The Hartree–Fock weight in tetracyanoethylene, from energy moments

Tetracyanoethylene, C₆N₄, has the SMILES N#CC(C#N)=C(C#N)C#N, whose order numbers its heavy atoms. It is held planar, with these (y, z) in Å and their images under y → −y and z → −z: N1 (−2.06, −2.20), C2 (−1.43, −1.22), C3 (−0.69, 0). Ĥ is the Coulomb Hamiltonian of 10 π electrons (54 more are frozen) in 10 orbitals: π₁² π₂² π₃² π₄² π₅² of Hartree–Fock (RHF) in cc-pVDZ, and the 5 virtual π combinations closest to the STO-3G space. Its rounded integrals define a finite-basis problem, not the continuum one. Energies are in mEh, with totals counted from E(RHF) = −444.941 Eh. The Fock levels are π₁ −652 (25% each on C3 and C6), π₂ −568, π₃ −539, π₄ −530, π₅ −434 (21% each on C3 and C6), π₆ −3 (28% each on C3 and C6), π₇ 238, π₈ 250, π₉ 308 and π₁₀ 414 (18% each on C3 and C6). Percentages are uncertified weights of orbitals on atoms and, below, of vectors in excitations i → a of the RHF determinant (only the largest are listed).

ψ is the lowest of 4936 ¹Ag states (in D₂h), with energy E₀. Bound w = |⟨Φ|ψ⟩|², for the RHF determinant Φ, from its Lanczos coefficients a_k (diagonal) and b_k, which encode its energy moments, and a sharp floor under the second level. Bounds are rounded outwards. Widths are taken from the printed bounds; other table entries, intermediate steps and diagnostics use unrounded values.

As exceptions, (V/D)², the share of the variance and the share of the slack come from the printed numbers.

The second ¹Ag level (31% π₂ → π₆), rounded down, is β = 172. A verified Cholesky factorization of Ĥ − β plus a rank-one term proves that only ψ lies below it (this step needs the whole matrix, and is not timed below). So w is Φ's whole weight below 172. These are the heaviest excitations in ψ, each with the norm V and mean energy D of its part of ĤΦ, and the first-order weight (V/D)² (all uncertified):
excitation | coupling V | energy D | (V/D)² | weight in ψ
π₅² → π₆² | 62 | 466 | 0.018 | 0.023
π₁ π₅ → π₆ π₁₀ | 79 | 1164 | 0.0046 | 0.0093
π₂ π₅ → π₆ π₉ | 64 | 957 | 0.0045 | 0.0073
π₃ π₄ → π₇ π₈ | 83 | 1398 | 0.0035 | 0.0073
π₄ π₅ → π₆ π₇ | 45 | 829 | 0.0029 | 0.0069

Their V² make up 19% of the variance, b₁² = 345.21². With a₁ = 0, Cantelli's inequality gives w ≥ 172²/(172² + 345.21²) ≈ 0.198. Next, a₂ = 882.03, so the Ritz values are 441.015 ∓ √(441.015² + 345.21²) = −119.04 and 1001.07. As E₀ is below the first, averaging (Ĥ − 1001.07)² in Φ gives w ≤ (345.21² + 1001.07²)/1120.11² ≈ 0.894 (Gauss). For the other side, the pivots of the Lanczos matrix minus β start from d₁ = −172, with d₂ = 882.03 − 172 + 345.21²/172 = 1402.9. Closing the chain with a* = β + b₂²/d₂ = 172 + 497.12²/1402.9 = 348.2 makes β an eigenvalue, with the levels −192.8, 172 and 1251 (Gauss–Radau) and the lowest eigenvector (1, −0.5586, 0.5133). No spectrum with these moments has less weight below β (Chebyshev–Markov–Stieltjes), so w ≥ 1/(1 + 0.5586² + 0.5133²) ≈ 0.634.

Repeating this for 9 steps (130 ms to find a_k and b_k), the lowest levels also enclose E₀ (Lehmann, Ritz). The last column uses the uncertified w = 0.8338:
k | a_k | b_k | d_k | a* | E₀ ≥ | E₀ ≤ | w ≥ | w ≤ | width/(1 − w)
1 | 0 | 345 | −172 | −521 | −692.9 | 0 | 0.198 | 1 | 4.8
2 | 882 | 497 | 1403 | 348 | −192.9 | −119.0 | 0.634 | 0.894 | 1.6
3 | 1580 | 702 | 1232 | 572 | −149.8 | −136.2 | 0.786 | 0.856 | 0.42
4 | 1856 | 999 | 1284 | 950 | −143.5 | −139.5 | 0.820 | 0.845 | 0.15
5 | 2065 | 1082 | 1115 | 1222 | −142.2 | −140.7 | 0.828 | 0.839 | 0.066
6 | 2540 | 1157 | 1318 | 1188 | −141.70 | −141.22 | 0.8317 | 0.8359 | 0.025
7 | 2600 | 1300 | 1413 | 1369 | −141.56 | −141.37 | 0.8330 | 0.8348 | 0.011
8 | 2698 | 1158 | 1328 | 1182 | −141.496 | −141.434 | 0.83355 | 0.83425 | 0.0042
9 | 2422 | 1151 | 1240 | 1241 | −141.477 | −141.455 | 0.83375 | 0.83404 | 0.0017

At k = 3, 68% of the slack is in the lower bound, whose spectrum puts 0.11 at 172. The true second level has 0.0067, and the heaviest excited levels have 0.016 at 627 (9.7% π₁ π₅ → π₆²), 0.022 at 681 (20% π₁² → π₆²) and 0.017 at 811 (5.7% π₁ π₄ → π₆ π₇), uncertified. Lowering β to 15 or −79 would leave w ≥ 0.658 or 0.286. Knowing E₀ = −141.47 would give Eckart's w ≥ 172/313.47 ≈ 0.548, and Gordon's w ≤ 1/(1 + (141.47/345.21)²) ≈ 0.857, and then [0.798, 0.841] at k = 2, [0.8276, 0.8362] at k = 3 and [0.8320, 0.8346] at k = 4.